Quantum Max Cut on a graph with 10 vertices and 15 edges

On 10 qubits, hᵢⱼ = (1 − SWAPᵢⱼ)/2 projects on a singlet. Bound the top eigenvalue λ of Σ hᵢⱼ over the 15 edges 1–2, 1–4, 2–3, 2–4, 3–4, 3–5, 4–5, 5–6, 6–7, 6–8, 7–8, 7–9, 8–9, 8–10, 9–10.

Bounds are rounded outwards (lower ones down, upper ones up). Percentages come from the printed bounds, and the share of λ that the matching achieves is rounded down.

Any state's score bounds λ from below. A maximum cut, {1,3,4,6,9,10} | {2,5,7,8}, misses 1–4, 3–4, 7–8, 9–10, and scores 11/2 as a product state. Singlets on the matching 1–4, 2–3, 5–6, 7–9, 8–10 leave 1/4 on the other edges, and score 5 + 10/4 = 7.5.

From above, a star of d edges has Σh ≤ (d+1)/2, so the positive parts of 2⟨h⟩ − 1 form a fractional matching. Its dual, yᵢ + yⱼ ≥ 1 with y = 1/2 on every vertex, gives λ ≤ (15 + 5)/2 = 10.

Squares of Hermitian operators are nonnegative, and expand by h² = h and {hᵢⱼ, hᵢₖ} = (hᵢⱼ + hᵢₖ − hⱼₖ)/2. Images are under (1 10)(2 9)(3 7)(4 8)(5 6).
  (4 − 2h₁,₂ − 3h₂,₃ − h₂,₄)² = 16 − 8h₁,₂ − 10.5h₂,₃ − 4.5h₂,₄ − 3h₁,₃ − h₁,₄ − 1.5h₃,₄, weight 34, 2 images
  (9 − 6h₂,₃ − 4(h₃,₄ + h₃,₅))² = 81 − 48h₂,₃ − 36(h₃,₄ + h₃,₅) − 12(h₂,₄ + h₂,₅) − 8h₄,₅, weight 10, 2 images
  (7 − 4(h₁,₄ + h₄,₅) − 3h₃,₄)² = 49 − 26(h₁,₄ + h₄,₅) − 21h₃,₄ − 6(h₁,₃ + h₃,₅) − 8h₁,₅, weight 9, 2 images
  (6 − 2h₃,₅ − 3h₄,₅ − 4h₅,₆)² = 36 − 13h₃,₅ − 18h₄,₅ − 22h₅,₆ − 3h₃,₄ − 4h₃,₆ − 6h₄,₆, weight 19, 2 images
  (3 − 2(h₁,₂ + h₁,₄ + h₂,₄))² = 9 − 6(h₁,₂ + h₁,₄ + h₂,₄), weight 94, 2 images
  (3 − 2(h₃,₄ + h₃,₅ + h₄,₅))² = 9 − 6(h₃,₄ + h₃,₅ + h₄,₅), weight 30, 2 images
The weighted sum is ≥ 0, with constant 2×34×16 + 2×10×81 + 2×9×49 + 2×19×36 + 2×94×9 + 2×30×9 = 7190. Dropping non-edges, each coefficient of −h should reach 837:
  1–2, 9–10: 34×8 + 94×6 = 836, short by 1 each
  1–4, 8–10: 34×1 + 9×26 + 94×6 = 832, short by 5 each
  2–3, 7–9: 34×10.5 + 10×48 = 837
  2–4, 8–9: 34×4.5 + 10×12 + 94×6 = 837
  3–4, 7–8: 34×1.5 + 10×36 + 9×21 + 19×3 + 30×6 = 837
  3–5, 6–7: 10×36 + 9×6 + 19×13 + 30×6 = 841
  4–5, 6–8: 10×8 + 9×26 + 19×18 + 30×6 = 836, short by 1 each
  5–6: 2×19×22 = 836, short by 1
Since h ≤ 1, λ ≤ (7190 + 15)/837 < 8.6082.

Diagonalization certifies 8.16263 ≤ λ ≤ 8.16264. Measured from the lower end, the stars are 23% off and these squares 5.5%. At level k of a hierarchy, a semidefinite program finds the best sum of squares of degree-k polynomials in Paulis or swaps:
  Pauli level 1 (25 moments): λ ≤ 10.2968, 26% off
  swap level 1 (355 moments, 0.1 s): λ ≤ 8.2419, 0.97% off
  Pauli level 2 (355 moments, 0.3 s): λ ≤ 8.1662, 0.044% off
  swap level 1 plus products of two edges (1119 moments, 2 s): λ ≤ 8.16264, <0.001% off

Uncertified ⟨h⟩ at swap level 1 (in brackets, the top eigenstate), for one edge of each symmetry class: 0.57 (0.59) on 1–2, 0.80 (0.83) on 1–4, 0.84 (0.84) on 2–3, 0.12 (0.06) on 2–4, 0.51 (0.59) on 3–4, 0.39 (0.33) on 3–5, 0.48 (0.39) on 4–5, 0.85 (0.89) on 5–6. The relaxation puts 4.060 on the 10 pairs within {1…5}, where a total spin ≥ 1/2 allows (5 − 1)(5 + 3)/8 = 4. That constraint with its symmetry images gives 8.1939, closing 61% of the gap.

Total spin 5 scores 0. For each lower total spin S, the top eigenvalue, and its bound from swap level 1 with ⟨hS²⟩ = S(S+1)⟨h⟩ imposed:
  S = 4, irrep [9,1], dimension 10 − 1 = 9: 2.658; bound 2.747
  S = 3, irrep [8,2], dimension 45 − 10 = 35: 5.102; bound 5.199
  S = 2, irrep [7,3], dimension 120 − 45 = 75: 6.562; bound 6.852
  S = 1, irrep [6,4], dimension 210 − 120 = 90: 7.725; bound 7.925
  S = 0, irrep [5,5], dimension 252 − 210 = 42: 8.163; bound 8.237
Only S = 0 has a bound reaching λ.

By the printed squares alone, the matching achieves 7.5/8.6082 ≥ 87.1% of λ.